Contact forces on a line: energy bounds for AABBC with masses 1 : 1 : 2

Particles on a continuous line, at zero total momentum, have H = Σpᵢ²/2mᵢ − Σgᵢⱼ δ(xᵢ − xⱼ), with ħ = 1, masses m_A = 1, m_B = 1 and m_C = 2, and couplings g_AA = 0, g_AB = 4, g_AC = 0, g_BB = −1 and g_BC = 2. Like particles are bosons. Bound the bottom E of the spectrum of AABBC, and test its stability.

Bounds given as decimals are rounded outwards (lower ones down, upper ones up), and decimal values of ε down. Percentages come from the printed numbers.

Pairs. If the kinetic energy is shared out as Σaᵢⱼpᵢⱼ², with pᵢⱼ conjugate to xᵢ − xⱼ, each attractive pair contributes at least −g²/4a. With μ the reduced mass, the naive a = 1/(8μ) drops the pairs' overall motion, and Hall and Post's a = (mᵢ + mⱼ)/(2μΣm) does not. Their optimized version also mixes spectators' momenta into each pᵢⱼ (particles are numbered alphabetically). Percentages are gaps to the best upper bound, relative to its size.
The attractive pairs AB and BC get a = (1/4, 3/16) and E ≥ 4 × (−16) + 2 × (−16/3) = −224/3 (225%), or a = (1/3, 3/8) and E ≥ 4 × (−12) + 2 × (−8/3) = −160/3 (132%). With p₁₃ = (p₁ − p₃)/2 − (8/77)p₂ + (4/77)p₄ − (1/14)p₅ and p₃₅ = (p₃ − p₅)/2 + (49/362)(p₁ + p₂) + (11/362)p₄, the shares can be a = (0.68396, 0.37218), rounded down, and E ≥ −28.77 (25%).

Orderings. Cut space into the orderings of the particles, and split each contact's g into shares y and y′ for the two orderings that meet there. In one ordering, give the particles numbers u that step up by y from left to right. Completing the squares |∂ᵢΨ + 2mᵢuᵢΨ|², with Σmu shifted to 0, absorbs those shares and leaves the energy ε = −2[Σmu² − (Σmu)²/Σm], so E ≥ min ε. One choice is y = g/2. Another is Barta's, 2mᵢuᵢ = −∂ᵢ ln ψ for ψ = exp(−Σκᵢⱼ|xᵢ − xⱼ|) with κ = μg, and then ε is ψ's local energy. Mirror images are counted together.
Here κ = 0 (AA), 2 (AB), 0 (AC), −1/2 (BB) and 4/3 (BC).
ordering | ε for y = g/2 | 2mu from ψ | its ε
AABBC | −161/12 | −4, −4, 19/6, 13/6, 8/3 | −905/36
AABCB | −28 | −4, −4, 19/6, 0, 29/6 | −1177/36
AACBB | −7/4 | −4, −4, −8/3, 35/6, 29/6 | −1673/36
ABABC | −248/3 | −4, −5/6, 0, 13/6, 8/3 | −449/36
ABACB | −101/3 | −4, −5/6, 0, 0, 29/6 | −721/36
ABBAC | −62/3 | −4, −5/6, −11/6, 4, 8/3 | −713/36
ABBCA | −29/3 | −4, −5/6, −11/6, 8/3, 4 | −713/36
ABCAB | −80/3 | −4, −5/6, 0, 0, 29/6 | −721/36
ABCBA | −40 | −4, −5/6, 0, 5/6, 4 | −601/36
ACABB | −101/12 | −4, −8/3, −4, 35/6, 29/6 | −1673/36
ACBAB | −43 | −4, −8/3, 11/6, 0, 29/6 | −833/36
BAABC | −40 | −29/6, 0, 0, 13/6, 8/3 | −569/36
BAACB | −29/3 | −29/6, 0, 0, 0, 29/6 | −841/36
BABAC | −64 | −29/6, 0, −11/6, 4, 8/3 | −833/36
BACAB | −16 | −29/6, 0, 0, 0, 29/6 | −841/36
BBAAC | −101/12 | −29/6, −35/6, 4, 4, 8/3 | −1673/36
Halving is limited by ABABC, where u = (0, 2, 4, 6, 7) and E ≥ −2[154 − 26²/6] = −248/3 (260%). Barta's choice is limited by AACBB, and gives E ≥ −1673/36 (102%).

Best shares. Maximizing min ε, with y + y′ ≥ g at each contact, is a convex problem, whose solution is rounded here. The last column compares its multipliers with the orderings' probabilities in the best one-term trial state, each rounded so that they add up to 1.
ordering | y | ε | probability
AABBC | 0, 3.2, −0.5, 0.26 | −23.54 | 0.066 / 0.070
AABCB | 0, 2.76, −0.65, 1.74 | −23.60 | 0.064 / 0.051
AACBB | 0, 0.9, 2.65, −0.5 | −23.53 | 0.045 / 0.030
ABABC | 1.78, 0.8, 1.31, −0.12 | −23.66 | 0.075 / 0.101
ABACB | 1.48, 1.24, −0.19, 2.12 | −23.54 | 0.073 / 0.073
ABBAC | 2.23, −0.5, 2.69, −1.15 | −23.58 | 0.076 / 0.083
ABBCA | 2.27, −0.5, 1.51, 1.15 | −23.56 | 0.062 / 0.066
ABCAB | 1.55, 0.86, 0.19, 2.11 | −23.55 | 0.073 / 0.075
ABCBA | 1.89, 0.49, 0.49, 1.89 | −23.62 | 0.037 / 0.041
ACABB | 0.81, −0.9, 3.59, −0.5 | −23.65 | 0.053 / 0.035
ACBAB | 1.11, 1.14, 0.41, 1.73 | −23.52 | 0.062 / 0.060
BAABC | 2.22, 0, 1.83, −0.31 | −23.46 | 0.074 / 0.093
BAACB | 2.52, 0, 0.02, 2.31 | −23.56 | 0.068 / 0.067
BABAC | 1.77, 0.47, 2.17, −1.11 | −23.56 | 0.075 / 0.076
BACAB | 2.45, −0.02, −0.02, 2.45 | −23.63 | 0.034 / 0.034
BBAAC | −0.5, 3.53, 0, −0.81 | −23.61 | 0.063 / 0.045
So E ≥ −23.66, and with six decimals in y, E ≥ −23.57 (2.6%, 0.1 s).

Upper bounds. The state exp(−Σ c × gap between neighbours) is continuous if each rate c depends only on the two groups that the gap separates, and an ordering then has weight Π1/c, as does its mirror image.
Barta's ψ has c = 4 (A|ABBC), 29/6 (B|AABC), 8/3 (C|AABB), 8 (AA|BBC), 29/6 (AB|ABC), 20/3 (AC|ABB), 32/3 (BB|AAC) and 29/6 (BC|AAB), and the weighted mean of its ε gives E ≤ −22.13. Rates (4.3, 4.7, 3.4, 7.9, 5.5, 6.8, 9.4, 5.6) give −22.76, and a sum of six such terms gives −22.98 (4.4 s).

Result. The same method bounds the fragments, whose energies are the break-up thresholds. For the whole cluster, −23.57 ≤ E ≤ −22.98. The thresholds obey E(AABB) ≥ −18.38, E(ABBC) ≥ −11.83, E(AABC) ≥ −10.59 and E(AAB) + E(BC) ≥ −9.91, and the rest are no lower than the last, so AABBC is stable by at least 4.6.